Raising a lower bound with T1 and T2 operators, a few at a time: 6 electrons in 6 orbitals of AlB at 4.05 Å

AlB, with its nuclei 4.05 Å apart along z. We keep 6 electrons in 6 localized ROHF/cc-pVDZ orbitals of the triplet, and freeze the other 12. Filled in the mean field: 1 = s(B), 2 = s(Al). Half filled: 3 = πx(Al–B), 4 = πy(Al–B). Empty: 5 = pz(B), 6 = pz(Al).

Let a_p and b_p remove an up and a down electron from orbital p, and E_pq = a_p†a_q + b_p†b_q. Then H = Σ h_pq E_pq + ½ Σ (pq|rs) (E_pq E_rs − δ_qr E_ps) is defined by these rounded integrals, with h_pq = h_qp and (pq|rs) = (qp|rs) = (rs|pq). Any others are set to zero. That can drop small repulsion integrals, apart from their mean field, which we add to h. With that and the rounding, this H is only a model of the active space. Energies are in millihartree.
h11 = −1736, h22 = −1409, h33 = −1316, h44 = −1316, h55 = −1520, h66 = −1186, h12 = −7, h15 = 58, h16 = 29, h25 = 8, h26 = −85, h56 = 13
(11|11) = 453, (11|22) = 130, (11|33) = 310, (11|44) = 310, (11|55) = 452, (11|66) = 143, (22|22) = 358, (22|33) = 181, (22|44) = 181, (22|55) = 132, (22|66) = 319, (33|33) = 259, (33|44) = 238, (33|55) = 301, (33|66) = 179, (44|44) = 259, (44|55) = 301, (44|66) = 179, (55|55) = 486, (55|66) = 146, (66|66) = 315
(13|13) = 54, (14|14) = 54, (15|15) = 95, (16|16) = 3, (23|23) = 19, (24|24) = 19, (26|26) = 68, (34|34) = 11, (35|35) = 14, (36|36) = 6, (45|45) = 14, (46|46) = 6
(11|15) = −3, (11|16) = −24, (11|25) = −8, (11|26) = 26, (11|56) = 5, (22|12) = −2, (22|15) = −19, (22|16) = 9, (22|25) = 9, (22|26) = −2, (22|56) = 3, (33|15) = −8, (33|16) = −11, (33|25) = −2, (33|26) = 19, (33|56) = 3, (44|15) = −8, (44|16) = −11, (44|25) = −2, (44|26) = 19, (44|56) = 3, (55|15) = 2, (55|16) = −23, (55|25) = −8, (55|26) = 27, (55|56) = 5, (66|15) = −23, (66|16) = 9, (66|25) = 6, (66|26) = 5, (66|56) = 2
(12|15) = −3, (12|26) = 3, (13|23) = 2, (13|36) = −2, (14|24) = 2, (14|46) = −2, (15|26) = −7, (15|56) = −5, (23|36) = 2, (24|46) = 2

E₀ is the lowest energy of this finite-basis H for N↑ = 4 up and N↓ = 2 down electrons. Write u_p = a_p†a_p and d_p = b_p†b_p for the occupations. ⟨H⟩ is linear in the moments, the expectation values of normal-ordered products, which make up the reduced density matrices (RDMs). As H is real, we can take the state to be real, so that a product and its adjoint have the same moment. Minimizing ⟨H⟩ over all values of the moments that meet a chosen set of necessary conditions is a semidefinite program, and gives a lower bound (the variational 2-RDM method, or bootstrap).

The N-representability conditions that we impose are:
- Sum rules: ⟨(N↑ − 4)X⟩ = ⟨(N↓ − 2)X⟩ = 0, where X is 1, a_p†a_q or b_p†b_q.
- The square O†O has ⟨O†O⟩ ≥ 0 for every real combination O of the operators in a chosen basis, so that their moment matrix ⟨A†B⟩ is positive semidefinite. It has a block for each way of changing N↑ and N↓: a†a (with b†b and 1), a†b, b†a, aa, ba, bb, a†a†, a†b†, b†b†, a, b, a† and b†. Complete blocks give the P (pair), Q (hole pair) and G (particle–hole) conditions.

For a cubic operator O, the three-body terms cancel in the anticommutator {O†, O} = O†O + OO†, which we take as its square. So ⟨{O†, O}⟩ ≥ 0 is one more condition on the same moments (Erdahl). Cubic operators in the basis get blocks of their own, with entries ⟨{A†, B}⟩. The blocks are a†aa (with b†ba), b†bb (with a†ba), a†bb and b†aa, which if complete give the T2 condition, and aaa, baa, bba and bbb, which give T1. As in the T2′ condition, blocks a†aa and b†bb can also take linear operators L′ and L″, through ⟨(O + L′)†(O + L′) + (O + L″)(O + L″)†⟩ ≥ 0. We still write this as ⟨{O†, O}⟩, counting L′ and L″ among O's terms and marking them, as in a1′ and a1″.

This H is small enough to diagonalize, so we do that first. To make a trial state, we take the main kets of the exact lowest state, and optimize and round their amplitudes. This trial state, which we don't normalize, gives an upper bound. In its kets, pq creates the singlet pair a_p†b_q† + a_q†b_p†, pp creates a_p†b_p†, and a lone p creates a_p†.
ψ = 500|11 22 5 6⟩ − 40|22 33 5 6⟩ − 40|22 44 5 6⟩ − 12|11 33 5 6⟩ − 12|11 44 5 6⟩ + 9|11 66 2 5⟩ − 9|22 55 1 6⟩ − 8|22 66 1 5⟩ + 7|55 66 1 2⟩ + 4|11 55 2 6⟩ + 4|22 33 1 5⟩ + 4|22 44 1 5⟩ − 3|11 33 2 5⟩ − 3|11 44 2 5⟩ + 3|33 44 5 6⟩ − |33 66 2 5⟩ − |44 66 2 5⟩
Its energy is U ≈ −5602.869, and its correlation energy, counted from its first ket, is 9.9. The orbitals hold 1.97, 2.00, 0.01, 0.01, 1.00 and 1.00 electrons, each rounded separately. By the gap we mean U minus the lower bound, and by a gain or loss a rise or fall of the lower bound. We also use E₀ to judge our progress and decide when to stop.

We start with every linear and quadratic operator in the basis. The bound is then −5604.240.

At each step we look for single operators or small groups that would rule out the current minimizer, and shortlist them, mainly by cheap estimates that use ψ. We try each candidate by solving again, and keep the one that raises the bound most per operator. Those that we show or work through are picked afterwards: the winner, and a sample that favours large gains and violations. Choices are made before rounding, and ties or very near ties are broken arbitrarily. Gains, losses and computed bounds follow from the rounded gaps, so a very small gain or loss shows as zero. Moments, matrix entries, weights and other diagnostics are each rounded from unrounded values, so they can disagree in the last digits, or show as zero when small. Numbers are computed in floating point unless they are called proved. Proved bounds are rounded outwards, and the windows between them come from the printed numbers, as do percentages. By the minimizer we mean the optimal moments, taken near their analytic centre if they aren't unique.

In tables, O combines the new operators, and perhaps some already in the basis, so that its square has a negative average at the minimizer.

Steps 1 to 6, showing only what we keep:
step | gap | add | O | ⟨{O†, O}⟩ | in ψ | gain
1 | 1.371 | b6b2a6 | b6b2a6 | −0.0035 | 0.00032 | 0.180
2 | 1.191 | b5b1a5 | b5b1a5 | −0.0028 | 0.00006 | 0.135
3 | 1.056 | b2b1a6 | b6b2a6 − 0.02 b2b1a6 | −0.00050 | 0.000087 | 0.052
4 | 1.004 | u1b1, a1†b3a3, a1†b4a4, u6b1, b1″ | u1b1 − u6b1 − b1″ − 0.2 a1†b3a3 − 0.2 a1†b4a4 | −0.026 | 0.0051 | 0.239
5 | 0.765 | d2b1 | u1b1 − d2b1 − 0.9 b1″ − 0.16 a1†b3a3 − 0.16 a1†b4a4 | −0.010 | 0.0029 | 0.235
6 | 0.530 | d5b1 | d5b1 − b1″ + 0.5 u1b1 − 0.48 u6b1 − 0.12 a1†b3a3 − 0.12 a1†b4a4 | −0.00076 | 0.00040 | 0.062

The dual solution is a certificate: it writes ⟨H⟩ as the bound plus nonnegative terms, such as weighted squares. A term's slack is its value in ψ, so the slacks add up to the gap and show where the bound, or ψ, falls short. In a tight certificate, an operator's square can therefore have a large weight only if the operator nearly annihilates ψ. A certificate's split into squares isn't unique, so squares that we quote in different places can come from different splits. If a square averages to −v at the minimizer, forcing it up to zero should raise the bound by about kv²/2, where k is its stiffness. A new operator often gains more than that, since it allows other squares too. One extra solve gives the stiffness of every square: 1/k = gᵀ(∇²Φ)⁻¹g, where g is the gradient of that average with respect to the independent moments, and Φ = −μ Σ log det is the interior-point solver's barrier, summed over the blocks and scalar inequalities, at the central path's point with μ = gap/200.

Step 7. The gap is 0.468. We try 32 candidates, and show 7.
Slack in each block or other part of the certificate, leaving out any that rounds to zero: a†a 0.210, a†b 0.062, ba 0.027, bb 0.009, a†a† 0.022, a†b† 0.080, b†bb 0.038, bba 0.020.
Terms with most slack, taking at most one from each block: the square of d6 + 0.85 u2 + 0.81 u6 − 2.94 + … with weight 156 has 0.15; the square of a1†b1† + 0.21 a5†b5† + 0.18 a2†b2† + 0.09 a3†b3† + … with weight 310 has 0.05; the square of u1b1 − 0.82 b1″ + 0.61 d5b1 − 0.53 d2b1 + … with weight 46 has 0.038.
add | lowest eigenvector of the enlarged matrix | eigenvalue −v | eigenvector's square in ψ | k | kv²/2 | gain
a1†b2a2, u2b1, u5b1 | 0.6 u1b1 − 0.4 u2b1 + 0.3 u5b1 − 0.3 b1″ + … | −0.0016 | 0.00011 | 49000 | 0.063 | 0.168
u3b1 | 0.7 u1b1 + 0.4 d5b1 − 0.4 u6b1 − 0.3 u3b1 + … | −0.00063 | 0.00020 | 8400 | 0.002 | 0.009
u4b1 | 0.7 u1b1 + 0.4 d5b1 − 0.4 u6b1 − 0.3 u4b1 + … | −0.00063 | 0.00020 | 8400 | 0.002 | 0.009
u5b1 | 0.5 u1b1 − 0.5 b1″ − 0.4 d2b1 + 0.3 u5b1 + … | −0.00077 | 0.00042 | 38000 | 0.011 | 0.045
b1′ | 0.6 u1b1 − 0.6 b1″ + 0.3 d5b1 − 0.3 b1′ + … | −0.00027 | 0.00010 | 540000 | 0.020 | 0.043
b6b3a3 | b6b2a6 − 0.03 b5b1a5 + 0.01 b6b3a3 + … | −0.00010 | 0.000057 | 480000 | 0.002 | 0.006
b2b1a5 | b5b1a5 + 0.018 b2b1a5 + … | −0.00033 | 0.00011 | 290000 | 0.016 | 0.028
We keep a1†b2a2, u2b1 and u5b1.

Step 8. The gap is 0.300. We try 30 candidates, and show 9.
Slack by part: a†a 0.126, a†b 0.045, ba 0.029, bb 0.002, a†a† 0.002, a†b† 0.052, b†bb 0.024, bba 0.020.
Terms with most slack: the square of d6 + 0.8 u2 + 0.75 u6 − 2.9 + … with weight 126 has 0.08; the square of a1†b1† + 0.35 a2†b2† + 0.23 a5†b5† − 0.09 a2†b6† + … with weight 257 has 0.044.
(a) The minimizer has ⟨u6d2⟩ = 0.992 (0.998 in ψ). For A = b6b2a6, B = b6b1a1 and C = b2b1a6,
⟨{A†, A}⟩ = 1 − ⟨u6⟩ − ⟨d2⟩ − ⟨d6⟩ + ⟨u6d2⟩ + ⟨u6d6⟩ + ⟨d2d6⟩ = 0.00031
⟨{A†, B}⟩ = ⟨a1†b1†b2a6⟩ = 0.0016, ⟨{B†, B}⟩ = 1 − ⟨u1⟩ − ⟨d1⟩ − ⟨d6⟩ + ⟨u1d1⟩ + ⟨u1d6⟩ + ⟨d1d6⟩ = 0.014
⟨{A†, C}⟩ = ⟨b1†b6⟩ − ⟨u6b1†b6⟩ − ⟨d2b1†b6⟩ = 0.0173, ⟨{B†, C}⟩ = ⟨a1†b6†b2a6⟩ = 0.000, ⟨{C†, C}⟩ = 1 − ⟨u6⟩ − ⟨d1⟩ − ⟨d2⟩ + ⟨u6d1⟩ + ⟨u6d2⟩ + ⟨d1d2⟩ = 0.98
So O = A − 0.1B − 0.02C has ⟨{O†, O}⟩ = −0.00017, against 0.000027 in ψ.
Adding b6b1a1 would give the enlarged matrix the lowest eigenvalue −0.00020, whose eigenvector's square has stiffness 670000, which suggests a gain of 0.013. It gains 0.024.
(b) The minimizer has ⟨u5d1⟩ = 0.980 (0.986 in ψ). For A = b5b1a5 and B = b2b1a5,
⟨{A†, A}⟩ = 1 − ⟨u5⟩ − ⟨d1⟩ − ⟨d5⟩ + ⟨u5d1⟩ + ⟨u5d5⟩ + ⟨d1d5⟩ = 0.00000
⟨{A†, B}⟩ = −⟨b2†b5⟩ + ⟨u5b2†b5⟩ + ⟨d1b2†b5⟩ = −0.0156, ⟨{B†, B}⟩ = 1 − ⟨u5⟩ − ⟨d1⟩ − ⟨d2⟩ + ⟨u5d1⟩ + ⟨u5d2⟩ + ⟨d1d2⟩ = 0.98
So O = A + 0.02B has ⟨{O†, O}⟩ = −0.00023, against 0.00014 in ψ.
Adding b2b1a5 would give eigenvalue −0.00024 and stiffness 390000, so we expect 0.011. It gains 0.018.
(c) The minimizer has ⟨u3⟩ = 0.013 (0.007 in ψ). For A = b4a3a1,
⟨{A†, A}⟩ = 1 − ⟨u1⟩ − ⟨u3⟩ − ⟨d4⟩ + ⟨u1u3⟩ + ⟨u1d4⟩ + ⟨u3d4⟩ = −0.00011
So O = A has ⟨{O†, O}⟩ = −0.00011, against 0 in ψ.
Adding b4a3a1 would give eigenvalue −0.00011 and stiffness 1700, so we expect less than 0.001. It gains 0.000.
Gains from other candidates: u2b6 → 0.010; a6†b1a5 → 0.021; u6b6 → 0.010; b5†b2b1 → 0.015; b6″ → 0.011; b6b2a2 → 0.014.
We keep b6b1a1, which takes three electrons from s(B) and pz(Al). The new certificate has b6b1a1 in the square of b6b2a6 + 0.13 b5b1a5 − 0.07 b6b1a1 + …, with weight 200, and its cross terms with b6b1a1 supply −3.9 of the coefficient −10 of ⟨a1†b6†b5a5⟩ in ⟨H⟩.

Step 9. The gap is 0.276. We try 31 candidates, and show 6.
The minimizer has ⟨u5d1⟩ = 0.979 (0.986 in ψ). For A = b5b1a5 and B = b2b1a5,
⟨{A†, A}⟩ = 1 − ⟨u5⟩ − ⟨d1⟩ − ⟨d5⟩ + ⟨u5d1⟩ + ⟨u5d5⟩ + ⟨d1d5⟩ = 0
⟨{A†, B}⟩ = −⟨b2†b5⟩ + ⟨u5b2†b5⟩ + ⟨d1b2†b5⟩ = −0.0158, ⟨{B†, B}⟩ = 1 − ⟨u5⟩ − ⟨d1⟩ − ⟨d2⟩ + ⟨u5d1⟩ + ⟨u5d2⟩ + ⟨d1d2⟩ = 0.98
So O = A + 0.02B has ⟨{O†, O}⟩ = −0.00024, against 0.00014 in ψ.
Adding b2b1a5 would give eigenvalue −0.00025 and stiffness 390000, so we expect 0.012. It gains 0.019.
Other candidates:
add | eigenvector | −v | in ψ | k | kv²/2 | gain
a1†b1a5, a1†b1a6 | 0.7 a1†b1a6 + 0.7 a1†b1a5 + 0.1 d5b1 + 0.07 d2b1 + … | −0.00060 | 0.000057 | 5100 | 0.001 | 0.009
u5b6 | 0.6 u1b1 − 0.4 b1″ + 0.4 d5b1 + 0.007 u5b6 + … | −0.000044 | 0.000070 | 5400000 | 0.005 | 0.008
a6†b1a5 | 0.5 u1b1 + 0.5 a6†b1a5 + 0.4 u5b1 − 0.3 u2b1 + … | −0.00049 | 0.00013 | 39000 | 0.005 | 0.020
b5†b6b2 | 0.5 u1b1 + 0.4 d5b1 − 0.4 b1″ + 0.4 b5†b6b2 + … | −0.00017 | 0.000077 | 160000 | 0.002 | 0.015
b4a3a1 | b4a3a1 | −0.00017 | 0 | 1800 | <0.001 | 0.000
We keep a6†b1a5, which takes two electrons from s(B) and pz(B) and puts one into pz(Al).

Step 10. The gap is 0.256. We try 29 candidates, and show 7.
The minimizer has ⟨u5d1⟩ = 0.980 (0.986 in ψ). For A = b5b1a5 and B = b5b2a5,
⟨{A†, A}⟩ = 1 − ⟨u5⟩ − ⟨d1⟩ − ⟨d5⟩ + ⟨u5d1⟩ + ⟨u5d5⟩ + ⟨d1d5⟩ = 0
⟨{A†, B}⟩ = −⟨b1†b2⟩ + ⟨u5b1†b2⟩ + ⟨d5b1†b2⟩ = 0.00040, ⟨{B†, B}⟩ = 1 − ⟨u5⟩ − ⟨d2⟩ − ⟨d5⟩ + ⟨u5d2⟩ + ⟨u5d5⟩ + ⟨d2d5⟩ = 0.0017
So O = A − 0.2B has ⟨{O†, O}⟩ = −0.000092, against 0.000019 in ψ.
Adding b5b2a5 would give eigenvalue −0.00010 and stiffness 76000, so we expect less than 0.001. It gains 0.003.
Other candidates:
add | eigenvector | −v | in ψ | k | kv²/2 | gain
a1†a5a2, b2†b1a5 | b2†b1a5 + 0.3 a1†a5a2 | −0.00050 | 0.00043 | 26000 | 0.003 | 0.005
a1†b1a5 | 0.8 a1†b1a5 − 0.3 u1b1 + 0.3 u6b1 + 0.2 d2b1 + … | −0.00037 | 0.00010 | 20000 | 0.001 | 0.005
b2†b6b5 | 0.6 u1b1 + 0.4 d5b1 − 0.4 d2b1 + 0.013 b2†b6b5 + … | −0.000075 | 0.00019 | 790000 | 0.002 | 0.009
b5†b6b2 | 0.5 u1b1 + 0.4 d5b1 − 0.4 b1″ + 0.4 b5†b6b2 + … | −0.00017 | 0.000079 | 180000 | 0.003 | 0.015
b6″ | 0.5 u1b1 − 0.4 b1″ + 0.4 d5b1 + 0.008 b6″ + … | −0.000054 | 0.000080 | 6200000 | 0.009 | 0.011
b2b1a5 | b5b1a5 + 0.016 b2b1a5 + … | −0.00025 | 0.000064 | 400000 | 0.013 | 0.017
We keep b2b1a5, which takes three electrons from s(B), s(Al) and pz(B). The new certificate has b2b1a5 in the square of b5b1a5 + 0.22 b6b2a6 + 0.011 b2b1a5 + …, with weight 99.

Step 11. The gap is 0.239. We try 31 candidates, and show 10.
The minimizer has ⟨u4⟩ = 0.012 (0.007 in ψ). For A = b3a4a1 and B = b3a5a4,
⟨{A†, A}⟩ = 1 − ⟨u1⟩ − ⟨u4⟩ − ⟨d3⟩ + ⟨u1u4⟩ + ⟨u1d3⟩ + ⟨u4d3⟩ = 0.00008
⟨{A†, B}⟩ = ⟨a1†a5⟩ − ⟨u4a1†a5⟩ − ⟨d3a1†a5⟩ = 0.00054, ⟨{B†, B}⟩ = 1 − ⟨u4⟩ − ⟨u5⟩ − ⟨d3⟩ + ⟨u4u5⟩ + ⟨u4d3⟩ + ⟨u5d3⟩ = 0.0004
So O = A − 0.8B has ⟨{O†, O}⟩ = −0.00053, against 0.000023 in ψ.
Adding b3a4a1 and b3a5a4 would give eigenvalue −0.00033 and stiffness 1100, so we expect less than 0.001. They gain 0.000.
Other candidates:
add | eigenvector | −v | in ψ | k | kv²/2 | gain
a1†a5a2, b2†b1a5, b2†b5a5 | 0.9 b2†b1a5 + 0.3 a1†a5a2 − 0.2 b2†b5a5 | −0.00044 | 0.00033 | 25000 | 0.002 | 0.004
u1b6 | 0.5 u1b1 + 0.4 d5b1 − 0.4 b1″ + 0.007 u1b6 + … | −0.000045 | 0.000087 | 7700000 | 0.008 | 0.009
a1†b1a5 | 0.7 a1†b1a5 − 0.5 u1b1 + 0.3 u6b1 + 0.3 d2b1 + … | −0.00022 | 0.00012 | 30000 | 0.001 | 0.003
a1†b1a6 | 0.6 a1†b1a6 + 0.4 u1b1 + 0.4 d5b1 + 0.3 u5b1 + … | −0.00021 | 0.00013 | 41000 | 0.001 | 0.007
d2b6 | 0.5 u1b1 + 0.4 d5b1 − 0.4 b1″ + 0.007 d2b6 + … | −0.000049 | 0.000084 | 7300000 | 0.009 | 0.010
b2†b6b5 | 0.5 u1b1 + 0.5 d5b1 − 0.4 d2b1 + 0.015 b2†b6b5 + … | −0.000093 | 0.00021 | 580000 | 0.003 | 0.011
d6b1 | 0.6 u1b1 − 0.3 u2b1 − 0.3 d2b1 − 0.3 d6b1 + … | −0.00013 | 0.00014 | 500000 | 0.004 | 0.013
b6″ | 0.5 u1b1 + 0.4 d5b1 − 0.4 b1″ + 0.008 b6″ + … | −0.000051 | 0.000085 | 7400000 | 0.010 | 0.010
b6b2a1 | 0.9 b6b2a6 + 0.3 b6b2a1 − 0.08 b6b1a1 + … | −0.00010 | 0.000021 | 250000 | 0.001 | 0.006
We keep d6b1, which takes two electrons from s(B) and pz(Al) and puts one into pz(Al).

Step 12. The gap is 0.226. We try 30 candidates, and show 8.
The minimizer has ⟨u5d1⟩ = 0.982 (0.986 in ψ). For A = b5b1a5, B = b5b2a2 and C = b2b1a5,
⟨{A†, A}⟩ = 1 − ⟨u5⟩ − ⟨d1⟩ − ⟨d5⟩ + ⟨u5d1⟩ + ⟨u5d5⟩ + ⟨d1d5⟩ = 0.000122
⟨{A†, B}⟩ = ⟨a2†b2†b1a5⟩ = −0.00029, ⟨{B†, B}⟩ = 1 − ⟨u2⟩ − ⟨d2⟩ − ⟨d5⟩ + ⟨u2d2⟩ + ⟨u2d5⟩ + ⟨d2d5⟩ = 0.0020
⟨{A†, C}⟩ = −⟨b2†b5⟩ + ⟨u5b2†b5⟩ + ⟨d1b2†b5⟩ = −0.0109, ⟨{B†, C}⟩ = −⟨a2†b5†b1a5⟩ = 0, ⟨{C†, C}⟩ = 1 − ⟨u5⟩ − ⟨d1⟩ − ⟨d2⟩ + ⟨u5d1⟩ + ⟨u5d2⟩ + ⟨d1d2⟩ = 0.98
So O = A + 0.1B + 0.01C has ⟨{O†, O}⟩ = −0.000036, against 0.000019 in ψ.
Adding b5b2a2 would give eigenvalue −0.000048 and stiffness 790000, so we expect 0.001. It gains 0.003.
Other candidates:
add | eigenvector | −v | in ψ | k | kv²/2 | gain
a1†b1a5 | 0.6 a1†b1a5 − 0.5 u1b1 + 0.3 u6b1 + 0.2 d2b1 + … | −0.00021 | 0.00011 | 36000 | 0.001 | 0.004
a1†b1a6 | 0.5 a1†b1a6 + 0.4 u1b1 + 0.4 d5b1 + 0.3 u5b1 + … | −0.00017 | 0.00012 | 65000 | 0.001 | 0.007
u2b6 | 0.6 u1b1 + 0.4 d5b1 − 0.4 b1″ + 0.011 u2b6 + … | −0.000095 | 0.000068 | 2500000 | 0.011 | 0.018
u5b6 | 0.6 u1b1 + 0.4 d5b1 − 0.4 b1″ + 0.011 u5b6 + … | −0.000092 | 0.000068 | 2500000 | 0.011 | 0.017
b5†b2b1 | 0.6 u1b1 + 0.4 d5b1 − 0.4 u2b1 + 0.008 b5†b2b1 + … | −0.000055 | 0.00012 | 2800000 | 0.004 | 0.009
b6″ | 0.6 u1b1 + 0.4 d5b1 − 0.4 b1″ + 0.011 b6″ + … | −0.00010 | 0.000068 | 2500000 | 0.013 | 0.019
b4a3a1, b4a5a3 | 0.8 b4a3a1 − 0.6 b4a5a3 | −0.00037 | 0.000013 | 1100 | <0.001 | 0.000
We keep b6″.

Step 13. The gap is 0.207. We try 31 candidates, and show 8.
Slack by part: a†a 0.078, a†b 0.036, ba 0.023, bb 0.003, a†a† 0.003, a†b† 0.046, b†bb 0.016, bba 0.002.
The minimizer has ⟨u5d1⟩ = 0.982 (0.986 in ψ). For A = b5b1a5, B = b5b1a1 and C = b2b1a5,
⟨{A†, A}⟩ = 1 − ⟨u5⟩ − ⟨d1⟩ − ⟨d5⟩ + ⟨u5d1⟩ + ⟨u5d5⟩ + ⟨d1d5⟩ = 0.000129
⟨{A†, B}⟩ = −⟨a1†a5⟩ + ⟨d1a1†a5⟩ + ⟨d5a1†a5⟩ = −0.00103, ⟨{B†, B}⟩ = 1 − ⟨u1⟩ − ⟨d1⟩ − ⟨d5⟩ + ⟨u1d1⟩ + ⟨u1d5⟩ + ⟨d1d5⟩ = 0.0128
⟨{A†, C}⟩ = −⟨b2†b5⟩ + ⟨u5b2†b5⟩ + ⟨d1b2†b5⟩ = −0.0112, ⟨{B†, C}⟩ = ⟨a1†b5†b2a5⟩ = 0.000, ⟨{C†, C}⟩ = 1 − ⟨u5⟩ − ⟨d1⟩ − ⟨d2⟩ + ⟨u5d1⟩ + ⟨u5d2⟩ + ⟨d1d2⟩ = 0.98
So O = A + 0.1B + 0.01C has ⟨{O†, O}⟩ = −0.000075, against 0.00013 in ψ.
Adding b5b1a1 would give eigenvalue −0.000082 and stiffness 980000, so we expect 0.003. It gains 0.006.
Other candidates:
add | eigenvector | −v | in ψ | k | kv²/2 | gain
a1†b1a5 | 0.6 a1†b1a5 − 0.5 u1b1 + 0.2 b1″ + 0.2 u6b1 + … | −0.00023 | 0.000065 | 39000 | 0.001 | 0.005
a1†b1a6, a1†b6a6 | 0.5 a1†b1a6 + 0.4 u1b1 + 0.3 d5b1 + 0.3 u5b1 + … | −0.00029 | 0.000065 | 65000 | 0.003 | 0.017
a1†b1a6, a1†b6a6, b1′ | 0.4 a1†b1a6 − 0.4 u2b1 + 0.3 d5b1 + 0.3 b1′ + … | −0.00039 | 0.000067 | 75000 | 0.006 | 0.033
a1†b1a6, b1′ | 0.4 u2b1 − 0.4 a1†b1a6 − 0.4 b1′ − 0.3 d5b1 + … | −0.00026 | 0.000067 | 95000 | 0.003 | 0.021
a1†b6a6 | 0.6 u1b1 + 0.3 d5b1 − 0.3 u2b1 + 0.2 a1†b6a6 + … | −0.00011 | 0.000060 | 220000 | 0.001 | 0.010
b6′ | 0.5 u1b1 + 0.4 d5b1 − 0.3 b1″ − 0.3 b6′ + … | −0.000093 | 0.000071 | 750000 | 0.003 | 0.014
b3a4a1, b3a5a4 | 0.8 b3a4a1 − 0.6 b3a5a4 | −0.00039 | 0.000012 | 1100 | <0.001 | 0.000
We keep b6′.

Step 14. The gap is 0.193. We try 31 candidates, and show 9.
Terms with most slack: the square of a1†b1† + 0.43 a2†b2† + 0.22 a5†b5† − 0.1 a2†b6† + … with weight 233 has 0.040; the square of d6 + 0.77 u2 − 0.75 b1†b5 − 2.9 + … with weight 57 has 0.037.
The minimizer has ⟨u4⟩ = 0.011 (0.007 in ψ) and ⟨a1†a5⟩ = 0.0013 (0.0000 in ψ; coefficient 116 in ⟨H⟩, counting every term with this moment). For A = b3a4a1 and B = b3a5a4,
⟨{A†, A}⟩ = 1 − ⟨u1⟩ − ⟨u4⟩ − ⟨d3⟩ + ⟨u1u4⟩ + ⟨u1d3⟩ + ⟨u4d3⟩ = 0.00003
⟨{A†, B}⟩ = ⟨a1†a5⟩ − ⟨u4a1†a5⟩ − ⟨d3a1†a5⟩ = 0.00055, ⟨{B†, B}⟩ = 1 − ⟨u4⟩ − ⟨u5⟩ − ⟨d3⟩ + ⟨u4u5⟩ + ⟨u4d3⟩ + ⟨u5d3⟩ = 0.0003
So O = A − 0.8B has ⟨{O†, O}⟩ = −0.00066, against 0.000023 in ψ.
Adding b3a4a1 and b3a5a4 would give eigenvalue −0.00039 and stiffness 1400, so we expect less than 0.001. They gain 0.000.
Other candidates:
add | eigenvector | −v | in ψ | k | kv²/2 | gain
a1†b1a5 | 0.7 a1†b1a5 − 0.4 u1b1 + 0.3 a6†b1a5 + 0.2 d2b1 + … | −0.00029 | 0.000062 | 32000 | 0.001 | 0.006
a1†b1a6, a1†b6a6 | 0.4 u1b1 + 0.4 a1†b1a6 + 0.4 d5b1 + 0.3 u5b1 + … | −0.00025 | 0.000057 | 83000 | 0.003 | 0.016
a1†b1a6, b1′ | 0.4 u2b1 − 0.4 a1†b1a6 − 0.4 b1′ − 0.3 u5b1 + … | −0.00026 | 0.000059 | 110000 | 0.004 | 0.023
a1†b6a6, b1′ | 0.5 u2b1 − 0.4 b1′ + 0.3 d2b1 + 0.3 d6b1 + … | −0.00023 | 0.000054 | 260000 | 0.007 | 0.027
u4b1 | 0.5 u5b1 − 0.4 u2b1 − 0.3 d6b1 + 0.3 u4b1 + … | −0.00014 | 0.000090 | 36000 | <0.001 | 0.000
b1′ | 0.5 b1′ − 0.5 u2b1 + 0.3 d5b1 − 0.3 d2b1 + … | −0.00014 | 0.000048 | 700000 | 0.007 | 0.017
b5b1a1 | b5b1a5 + 0.08 b5b1a1 + … | −0.000085 | 0.000088 | 1000000 | 0.004 | 0.005
b6b2a1 | 0.9 b6b2a6 + 0.4 b6b2a1 − 0.08 b6b1a1 + … | −0.000090 | 0.000025 | 250000 | 0.001 | 0.005
We keep b1′.

Step 15. The gap is 0.176. We try 30 candidates, and show 10.
The minimizer has ⟨a5†a6⟩ = −0.0010 (0.0000 in ψ; coefficient 26 in ⟨H⟩) and ⟨d6⟩ = 0.0014 (0.0008 in ψ). For A = b6b2a6, B = b6b2a5, C = b6b2a1 and D = b2b1a6,
⟨{A†, A}⟩ = 1 − ⟨u6⟩ − ⟨d2⟩ − ⟨d6⟩ + ⟨u6d2⟩ + ⟨u6d6⟩ + ⟨d2d6⟩ = 0.00034
⟨{A†, B}⟩ = −⟨a5†a6⟩ + ⟨d2a5†a6⟩ + ⟨d6a5†a6⟩ = 0.00035, ⟨{B†, B}⟩ = 1 − ⟨u5⟩ − ⟨d2⟩ − ⟨d6⟩ + ⟨u5d2⟩ + ⟨u5d6⟩ + ⟨d2d6⟩ = 0.00069
⟨{A†, C}⟩ = −⟨a1†a6⟩ + ⟨d2a1†a6⟩ + ⟨d6a1†a6⟩ = −0.00023, ⟨{B†, C}⟩ = −⟨a1†a5⟩ + ⟨d2a1†a5⟩ + ⟨d6a1†a5⟩ = 0.00015, ⟨{C†, C}⟩ = 1 − ⟨u1⟩ − ⟨d2⟩ − ⟨d6⟩ + ⟨u1d2⟩ + ⟨u1d6⟩ + ⟨d2d6⟩ = 0.0006
⟨{A†, D}⟩ = ⟨b1†b6⟩ − ⟨u6b1†b6⟩ − ⟨d2b1†b6⟩ = 0.0159, ⟨{B†, D}⟩ = −⟨a5†b6†b1a6⟩ = 0.0002, ⟨{C†, D}⟩ = −⟨a1†b6†b1a6⟩ = 0, ⟨{D†, D}⟩ = 1 − ⟨u6⟩ − ⟨d1⟩ − ⟨d2⟩ + ⟨u6d1⟩ + ⟨u6d2⟩ + ⟨d1d2⟩ = 0.98
So O = A − 0.5B + 0.4C − 0.02D has ⟨{O†, O}⟩ = −0.00023, against 0.00020 in ψ.
Adding b6b2a1 and b6b2a5 would give eigenvalue −0.00029 and stiffness 68000, so we expect 0.003. They gain 0.012, and separately they gain 0.007 and 0.004.
Other candidates:
add | eigenvector | −v | in ψ | k | kv²/2 | gain
a1†b1a5, a2†b1a5, a5†b1a1 | 0.5 a1†b1a5 − 0.4 u1b1 + 0.3 d2b1 − 0.3 d5b1 + … | −0.00026 | 0.00014 | 41000 | 0.001 | 0.013
a1†b1a6 | 0.4 a1†b1a6 + 0.4 d5b1 + 0.3 u1b1 + 0.3 u5b1 + … | −0.00013 | 0.000066 | 82000 | 0.001 | 0.006
a1†b2a6 | 0.5 u1b1 − 0.4 d2b1 − 0.4 u2b1 + 0.06 a1†b2a6 + … | −0.000034 | 0.000045 | 3200000 | 0.002 | 0.006
a5†b1a1 | 0.4 d5b1 + 0.4 u1b1 − 0.4 u2b1 − 0.07 a5†b1a1 + … | −0.000071 | 0.00014 | 1200000 | 0.003 | 0.011
a5†b1a1, a5†b1a6 | 0.4 a5†b1a6 + 0.4 u6b1 − 0.4 u5b1 − 0.3 d5b1 + … | −0.00039 | 0.00016 | 14000 | 0.001 | 0.016
u6b2 | 0.5 u1b1 − 0.4 u2b1 + 0.4 d5b1 + 0.005 u6b2 + … | −0.000015 | 0.000049 | 6500000 | 0.001 | 0.003
b2†b6b1 | 0.5 u1b1 − 0.5 u2b1 + 0.4 d5b1 + 0.04 b2†b6b1 + … | −0.000019 | 0.000070 | 4800000 | 0.001 | 0.003
b2′ | 0.5 u1b1 − 0.4 u2b1 + 0.4 d5b1 + 0.005 b2′ + … | −0.000015 | 0.000050 | 6500000 | 0.001 | 0.003
b5b1a1 | b5b1a5 + 0.09 b5b1a1 + … | −0.00010 | 0.00010 | 890000 | 0.004 | 0.006
We keep a5†b1a1, which takes two electrons from s(B) and puts one into pz(B).

Step 16. The gap is 0.165. We try 30 candidates, and show 7.
add | eigenvector | −v | in ψ | k | kv²/2 | gain
a1†b5a5 | 0.7 u1b1 − 0.4 d2b1 − 0.3 a6†b1a5 − 0.3 a1†b5a5 + … | −0.00010 | 0.000072 | 51000 | <0.001 | 0.004
a1†b6a6 | 0.5 u1b1 − 0.4 d2b1 − 0.3 d6b1 + 0.2 a1†b6a6 + … | −0.00011 | 0.000078 | 160000 | 0.001 | 0.009
a5†b1a6 | 0.5 a5†b1a6 + 0.5 u6b1 − 0.4 u5b1 − 0.3 a6†b1a5 + … | −0.00031 | 0.00011 | 12000 | 0.001 | 0.005
b2′ | 0.4 d5b1 + 0.4 u1b1 − 0.4 u2b1 + 0.005 b2′ + … | −0.000018 | 0.000074 | 2500000 | <0.001 | 0.003
b3a4a1, b3a4a2, b3a5a4 | 0.8 b3a4a1 − 0.5 b3a4a2 − 0.4 b3a5a4 | −0.00020 | 0.000006 | 2100 | <0.001 | 0.000
b5b1a1 | b5b1a5 + 0.06 b5b1a1 − 0.03 b6b2a6 + … | −0.000042 | 0.000046 | 2000000 | 0.002 | 0.002
b6b2a5 | 0.8 b6b2a6 − 0.5 b6b2a5 − 0.2 b5b1a5 − 0.06 b6b1a1 + … | −0.00018 | 0.000002 | 61000 | 0.001 | 0.004
We keep a1†b6a6, which takes two electrons from pz(Al) and puts one into s(B).

Step 17. The gap is 0.156. We try 30 candidates, and show 8.
add | eigenvector | −v | in ψ | k | kv²/2 | gain
a1†b5a5 | 0.7 u1b1 − 0.4 d2b1 − 0.3 a1†b5a5 − 0.3 b1″ + … | −0.00010 | 0.000069 | 89000 | <0.001 | 0.005
a5†b1a6 | 0.4 u6b1 + 0.4 a5†b1a6 − 0.4 u5b1 − 0.3 d5b1 + … | −0.00020 | 0.000086 | 16000 | <0.001 | 0.004
d1b2 | 0.5 u1b1 + 0.4 d5b1 − 0.4 u2b1 + 0.006 d1b2 + … | −0.000019 | 0.000059 | 5100000 | 0.001 | 0.004
b4a3a2, b3a4a2 | 0.7 b4a3a2 + 0.7 b3a4a2 | −0.00012 | 0 | 78000 | 0.001 | 0.001
b5b1a1 | b5b1a5 + 0.06 b5b1a1 − 0.03 b6b2a6 + … | −0.000044 | 0.000047 | 2000000 | 0.002 | 0.003
b6b2a1 | 0.9 b6b2a6 + 0.4 b6b2a1 − 0.09 b6b1a1 + … | −0.00012 | 0.000034 | 210000 | 0.002 | 0.007
b6b2a5 | 0.9 b6b2a6 − 0.5 b6b2a5 − 0.2 b5b1a5 − 0.06 b6b1a1 + … | −0.00013 | 0.000002 | 66000 | 0.001 | 0.003
b5b1a6 | 0.9 b5b1a5 + 0.4 b5b1a6 + 0.3 b6b2a6 + … | −0.000054 | 0.000019 | 68000 | <0.001 | 0.001
We keep b6b2a1, which takes three electrons from s(B), s(Al) and pz(Al).

Step 18. The gap is 0.149. We try 30 candidates, and show 8.
Slack by part: a†a 0.033, a†b 0.022, ba 0.026, bb 0.001, a†a† 0.003, a†b† 0.039, b†bb 0.024, bba 0.001.
add | eigenvector | −v | in ψ | k | kv²/2 | gain
a1†b1a5 | 0.5 u1b1 − 0.4 a6†b1a5 − 0.4 a1†b1a5 − 0.4 d2b1 + … | −0.000086 | 0.000064 | 37000 | <0.001 | 0.002
a1†b5a5 | 0.7 u1b1 − 0.4 d2b1 − 0.3 a1†b5a5 − 0.3 a6†b1a5 + … | −0.00010 | 0.000071 | 95000 | <0.001 | 0.006
a1†b5a5, b5″ | 0.6 u1b1 − 0.4 a1†b5a5 − 0.4 d2b1 − 0.3 u5b1 + … | −0.00016 | 0.000074 | 59000 | 0.001 | 0.007
a5†b1a6 | 0.4 a5†b1a6 + 0.4 u6b1 − 0.4 u5b1 − 0.3 d5b1 + … | −0.00022 | 0.000094 | 15000 | <0.001 | 0.004
d1b2 | 0.5 u1b1 + 0.4 d5b1 − 0.4 u2b1 + 0.006 d1b2 + … | −0.000019 | 0.000059 | 5600000 | 0.001 | 0.005
b4a3a2, b3a4a2 | 0.7 b4a3a2 + 0.7 b3a4a2 | −0.000094 | 0 | 82000 | <0.001 | 0.002
b5b1a1 | b5b1a5 + 0.06 b5b1a1 + 0.03 b6b2a1 + … | −0.000046 | 0.000050 | 2000000 | 0.002 | 0.004
b6b2a5 | 0.8 b6b2a6 − 0.5 b6b2a5 − 0.2 b5b1a5 + 0.2 b6b2a1 + … | −0.00015 | 0.000004 | 62000 | 0.001 | 0.003
We keep a1†b5a5, which takes two electrons from pz(B) and puts one into s(B).

Step 19. The gap is 0.143. We try 34 candidates, and show 7.
add | eigenvector | −v | in ψ | k | kv²/2 | gain
a1†b1a5 | 0.6 u1b1 − 0.4 d2b1 − 0.4 a1†b1a5 − 0.3 d6b1 + … | −0.000074 | 0.000070 | 140000 | <0.001 | 0.002
u2b2 | 0.5 u1b1 − 0.4 u2b1 + 0.4 d5b1 + 0.005 u2b2 + … | −0.000015 | 0.000062 | 8200000 | 0.001 | 0.003
a2†b1a6 | 0.6 u1b1 − 0.4 d2b1 − 0.3 d6b1 − 0.1 a2†b1a6 + … | −0.000025 | 0.000058 | 2500000 | 0.001 | 0.004
a5†b1a6 | 0.4 a5†b1a6 + 0.4 u6b1 − 0.4 u5b1 + 0.3 u2b1 + … | −0.00017 | 0.000093 | 26000 | <0.001 | 0.003
d1b2 | 0.5 u1b1 − 0.4 u2b1 + 0.3 d5b1 + 0.005 d1b2 + … | −0.000016 | 0.000062 | 9100000 | 0.001 | 0.003
b5b1a1 | b5b1a5 + 0.06 b5b1a1 + 0.03 b6b2a1 + … | −0.000050 | 0.000053 | 2000000 | 0.003 | 0.003
b6b2a5 | 0.8 b6b2a6 − 0.5 b6b2a5 − 0.3 b5b1a5 + 0.2 b6b2a1 + … | −0.00011 | 0.000006 | 77000 | <0.001 | 0.002
We keep a2†b1a6, which takes two electrons from s(B) and pz(Al) and puts one into s(Al). Since a2†b1a6 puts an electron into the nearly full s(Al), and its adjoint puts an electron into the nearly full s(B), both nearly annihilate ψ, and its square averages to only 0.0013 there.

Steps 20 to 23, showing only what we keep:
step | gap | add | O | ⟨{O†, O}⟩ | in ψ | gain
20 | 0.139 | a5†b1a6 | (no short one found with round coefficients and a sizeable violation) | – | – | 0.005
21 | 0.134 | b5b1a6 | b5b1a5 − 0.4 b5b1a6 + 0.01 b2b1a5 | −0.000067 | 0.000034 | 0.004
22 | 0.130 | b5†b2b1 | (no short one found with round coefficients and a sizeable violation) | – | – | 0.004
23 | 0.126 | u1b5, a1†b1a5, d1b5, d6b5, b5′ | (no short one found with round coefficients and a sizeable violation) | – | – | 0.018

With 33 operators added, the bound is −5602.977 and the gap is 0.108. We stop here, because little is left to gain in this way.

To judge what completing one block would gain, we can add up kv²/2 over the negative eigenvectors that it would have at the last minimizer:
block | lowest eigenvalue | Σ kv²/2 | gain
a†aa | −0.00052 | 0.091 | 0.079
b†bb | −0.00077 | 0.051 | 0.077
a†bb | −0.00018 | 0.002 | 0.007
b†aa | −0.00024 | <0.001 | 0.002
aaa | 0 | 0 | 0.000
baa | −0.00016 | 0.004 | 0.008
bba | −0.00021 | 0.006 | 0.025
bbb | 0 | 0 | 0.000
Completing every cubic block would leave a gap of 0.029.

Call an orbital full if it holds over 1.5 electrons in ψ, empty if under 0.5, and otherwise half-full. This is what the bound loses when a whole class of operators is taken out of the basis, leaving aside the constant and any linear operators:
takes electrons from | puts them into | operators | loss
full, full | full | 4 | 0.485
full, half-full | full | 4 | 0.023
empty, empty | full | 2 | 0.465
half-full, half-full | full | 2 | 0.017
full, full | half-full | 2 | 0.015
full, half-full | half-full | 6 | 0.721
half-full, half-full | half-full | 1 | 0.009
full, full, half-full | – | 4 | 0.053
full, half-full, half-full | – | 3 | 0.074

The sum-of-squares certificate for the conditions that we chose, rounded to rational numbers and verified in exact arithmetic, proves E₀ ≥ −5602.978. These are some of its main squares:
weight | operator | slack
216 | a2†b2† + 0.69 a1†b1† + 0.22 a6†b6† − 0.12 a2†b6† + … | 0.014
69 | b3a3 + 0.99 b4a4 + 0.16 b1a1 + 0.14 b5a5 + … | 0.010
173 | b6b2a6 − 0.24 b5b1a5 + 0.14 b6b2a1 + 0.1 b5b1a6 + … | 0.001
104 | u1b1 − 0.67 d2b1 − 0.51 u2b1 − 0.38 d6b1 + … | 0.011
90 | b1′ − 0.8 u2b1 + 0.64 b1″ − 0.51 d6b1 + … | 0.006
37 | d5b1 + 0.67 d6b5 + 0.54 d1b5 + 0.53 a1†b1a5 + … | 0.003
Since a2†b2† puts an electron into the nearly full s(Al), it nearly annihilates ψ, and its square averages to only 0.0012 there.
To see why b3a3 and b1a1 go together, note that b3a3|22 33 5 6⟩ = b1a1|11 22 5 6⟩. These kets have amplitudes −40 and 500 in ψ, so they cancel in b3a3 + 0.08 b1a1. Its square averages to 0.00069 in ψ, against 0.0070 for b3a3 alone.
Note that u1b1|11 22 5 6⟩ = d2b1|11 22 5 6⟩. So this ket of ψ is annihilated by u1b1 − d2b1. Its square averages to 0.014 in ψ, against 1.0 for u1b1 alone.

With the trial state, we have proved −5602.978 ≤ E₀ ≤ −5602.869, a window of 0.109, or 1.1% of ψ's correlation energy. Our earlier diagonalization gave E₀ ≈ −5602.898, so the lower bound is off by 0.080 and the upper by 0.029.